A ring of 21 squares around 2/5 of a flux quantum

A B · · C
D E F G H
I J ○ K L
M N O P Q
R S T U ·

A flux f = 2/5 threads the hole ○, and the lettered unit squares are field-free, with Neumann walls. Bound the lowest eigenvalue λ₁ of the continuum magnetic Laplacian.

Bounds, including those on the difference between two levels, are rounded outwards (lower ones down, upper ones up). Gaps and that difference come from the printed bounds.

For an upper bound, let ψ have constant modulus, and let its phase change only across the strips from the hole to the outside: F of length 1; IJ, KL and OT of length 2. They add like resistors, to Σ1/length = 5/2, so λ₁ ≤ (4π/5)²/(21×5/2) ≤ 0.121.

From below, split ψ into its means on the squares and a remainder, which costs at least π². That gives 1/λ₁ ≤ 1/a + 1/π², where a is the lowest level of the squares' graph Laplacian, with the phase 4π/5 on NO and ST. Less 0.0475, that matrix has these Gaussian pivots:

square | neighbours | diagonal | pivot
A | B D | 1.9525 | 1.952
B | A E | 1.9525 | 1.440
C | H | 0.9525 | 0.953
D | A E I | 2.9525 | 2.258
E | B D F J | 3.9525 | 2.444
F | E G | 1.9525 | 1.543
G | F H K | 2.9525 | 2.305
H | C G L | 2.9525 | 1.469
I | D J M | 2.9525 | 2.309
J | E I N | 2.9525 | 1.624
K | G L P | 2.9525 | 2.362
L | H K Q | 2.9525 | 1.537
M | I N R | 2.9525 | 2.299
N | J M O S | 3.9525 | 2.500
O | N P T | 2.9525 | 2.553
P | K O Q U | 3.9525 | 2.962
Q | L P | 1.9525 | 0.670
R | M S | 1.9525 | 1.343
S | N R T | 2.9525 | 1.255
T | O S U | 2.9525 | 1.216
U | P T | 1.9525 | 0.00039

All 21 are positive, so a > 0.0475 and λ₁ ≥ 0.0472. On Crouzeix–Raviart triangles of diameter h:

h | edges | Liu's bound | linear Ritz | gap/Ritz | time
1 | 139 | 0.0517 | 0.0661 | 22% | 20 ms
1/2 | 530 | 0.0554 | 0.0612 | 9.5% | 40 ms
1/4 | 2068 | 0.0570 | 0.0594 | 4.0% | 70 ms
1/8 | 8168 | 0.05769 | 0.05861 | 1.6% | 0.3 s

Given Liu's bound on a higher level, Lehmann–Goerisch with quartic elements encloses two.

f | graph bound | given | λ₁ | λ₂ | strips' bound
1/16 | 0.00124 | λ₃ ≥ 0.389 | 0.001534 to 0.001535 | 0.2513 to 0.2514 | π²/3360 ≤ 0.00294
1/8 | 0.00499 | λ₃ ≥ 0.4 | 0.006110 to 0.006111 | 0.2359 to 0.2360 | π²/840 ≤ 0.0118
1/4 | 0.0195 | λ₃ ≥ 0.43 | 0.02399 to 0.02400 | 0.1916 to 0.1917 | π²/210 ≤ 0.0470
3/8 | 0.0422 | λ₃ ≥ 0.454 | 0.05183 to 0.05184 | 0.1442 to 0.1443 | 3π²/280 ≤ 0.106
2/5 | 0.0472 | λ₃ ≥ 0.457 | 0.05814 to 0.05815 | 0.1354 to 0.1355 | 32π²/2625 ≤ 0.121
7/16 | 0.0544 | λ₃ ≥ 0.46 | 0.06736 to 0.06737 | 0.1235 to 0.1236 | 7π²/480 ≤ 0.144
1/2 | 0.0613 | λ₃ ≥ 0.463 | 0.07642 to 0.07644 | 0.1127 to 0.1128 | 2π²/105 ≤ 0.188

At f = 1/2 they avoid crossing by 0.0362 to 0.0364, and the lower quartic state has these probabilities, in percent and uncertified:

4.8 4.0   ·   · 1.9
5.2 3.5 0.6 0.7 1.9
6.3 5.4   ○ 2.5 2.9
7.6 7.2 6.4 4.9 4.2
8.4 8.0 7.2 6.4   ·